Quantum bond vibrations in a C₁₇H₁₃⁺ skeleton with one five-membered ring and two six-membered rings

In a Su–Schrieffer–Heeger model without Coulomb terms, 16 π electrons in all, each of spin ½, move on 17 carbon atoms, bonded along 1–2–3–4–5–6–7–8–9–10–11–12–3, 4–9, 5–13–14–15–16–17–13. The one-electron matrix h has −t on each of the 19 bonds, and each t is the coordinate of its own untruncated oscillator, with the potential (t − 1)²/κ and the quantum ω. In units of an unstrained bond's hopping, κ = 0.5 and ω = 0.2. Enclose the ground energy E, counted from the free oscillators' zero-point energy.

Bounds are rounded outwards (lower ones down, upper ones up), and both terms of a bond's energy are rounded so as to lower it. The tables' gaps come from the printed numbers.

At t = 1, det(x + h) = (x − 1)(x + 1)(x² + x − 1)(x¹³ − x¹² − 16x¹¹ + 15x¹⁰ + 96x⁹ − 83x⁸ − 272x⁷ + 213x⁶ + 372x⁵ − 257x⁴ − 219x³ + 128x² + 38x − 18). The occupied Hückel levels are −2.456, −2.090, −1.724, −1.492, −1.125, −1.000, −0.652, −0.618, which give −22.314. A Lewis structure that doubles 1–2, 3–12, 5–13, 6–7, 8–9, 10–11, 14–15, 16–17, at t = 1.5, gives E ≤ −8·2.5 = −20.

At any geometry the electrons' energy is at least −tr|X| − μ, with X = h − μ, and tr|X| ≤ tr(A + XA⁻¹X)/2 for every matrix A > 0. That is quadratic in the t's, so H lies above a set of softened harmonic oscillators. For μ = 0 and a diagonal A, each atom adds −A/2. A bond gains −ct², with c the mean of 1/A on its two atoms, and its ground energy is −c/(1 − κc) + (ω/2)(√(1 − κc) − 1).
A = 2, as in McClelland's bound, gives E ≥ −17·1 − 19(0.6667 + 0.0134) = −29.9219. Better, take A = 1.4 on the one atom with one bond, 1.9 on the eleven atoms with two bonds and 2.3 on the five atoms with three bonds:
one bond of type 1–2: c = 165/266, 1 − κc = 367/532, energy −0.8992 − 0.017
seven bonds of type 2–2: c = 10/19, 1 − κc = 14/19, energy −0.7143 − 0.0142
seven bonds of type 2–3: c = 210/437, 1 − κc = 332/437, energy −0.6326 − 0.0129
four bonds of type 3–3: c = 10/23, 1 − κc = 18/23, energy −0.5556 − 0.0116
So E ≥ −(1·1.4 + 11·1.9 + 5·2.3)/2 − 1·0.9162 − 7·0.7285 − 7·0.6455 − 4·0.5672 = −29.703.

From above, relaxing the bonds to t = 1 + κp, with p the bond order, moves the levels to −3.13, −2.68, −2.24, −1.94, −1.49, −1.32, −0.95, −0.89, at an elastic cost of 3.512. From the unrounded levels, that determinant gives E ≤ −25.780, and mixing in states with one phonon and one electron–hole pair gives E ≤ −25.883 (30 ms). The unrounded levels' HOMO–LUMO gap goes from 0.265 to 0.530. The tables give upper minus lower bound relative to the upper bound's gain over Hückel, here 3.569. The choice A = |X|, with μ at the Fermi level, makes the inequality exact at one geometry. At the relaxed one its diagonal is 1.36, 1.79, 2.01, 1.98, 2.02, 1.68, 1.79, 1.65, 2.07, 1.68, 1.79, 1.70, 1.88, 1.62, 1.63, 1.63, 1.62. The first two rows are worked above, and the last bound is a separate certificate with a full matrix A.
A | E ≥ | gap
a number | −29.9219 | 113%
by number of bonds | −29.703 | 107%
|X| with every t ≈ 1.29 | no bound: the oscillators are unstable | undefined
|X| at the relaxed geometry | no bound: the oscillators are unstable | undefined
optimized (20 ms) | −26.345 | 13%

The optimized A leaves frequencies of 0.46 to 0.87 times ω. Against the determinant it loses 0.565, 11% of that in the potential's minimum and 89% in zero-point energy, while the phonon admixture gains 0.103. Uncertified:
bonds | Hückel p | relaxed t | mean t in the lower bound
1–2 | 0.86 | 1.46 | 1.44
2–3 | 0.46 | 1.19 | 1.20
3–4 | 0.56 | 1.29 | 1.27
3–12 | 0.55 | 1.30 | 1.29
4–5 | 0.47 | 1.22 | 1.23
4–9 | 0.53 | 1.27 | 1.26
5–6 | 0.48 | 1.23 | 1.26
5–13 | 0.58 | 1.32 | 1.27
6–7 | 0.71 | 1.36 | 1.34
7–8 | 0.61 | 1.31 | 1.32
8–9 | 0.54 | 1.27 | 1.27
9–10 | 0.56 | 1.28 | 1.27
10–11 | 0.64 | 1.34 | 1.33
11–12 | 0.68 | 1.33 | 1.32
13–14, 13–17 | 0.45 | 1.19 | 1.22
14–15, 16–17 | 0.78 | 1.42 | 1.37
15–16 | 0.46 | 1.17 | 1.23

one change | range of relaxed t | E ≥, relaxed A | E ≥, optimized A | E ≤ | gap
ω = 0.03 | as above | unstable | −25.877 | −25.797 | 2.3%
ω = 0.3 | as above | unstable | −26.588 | −25.925 | 18%
ω = 0.5 | as above | unstable | −27.031 | −25.998 | 28%
ω = 1 | as above | unstable | −28.004 | −26.139 | 49%
κ = 0.1 | 1.04 to 1.09 | −23.163 | −23.150 | −23.026 | 17%
κ = 0.2 | 1.08 to 1.18 | −24.000 | −23.964 | −23.739 | 16%
κ = 0.3 | 1.12 to 1.27 | −24.825 | −24.765 | −24.452 | 15%
κ = 1.2 | 1.30 to 2.14 | unstable | −31.797 | −30.940 | 9.9%
κ = 1.5 | 1.34 to 2.43 | unstable | −34.130 | −33.128 | 9.3%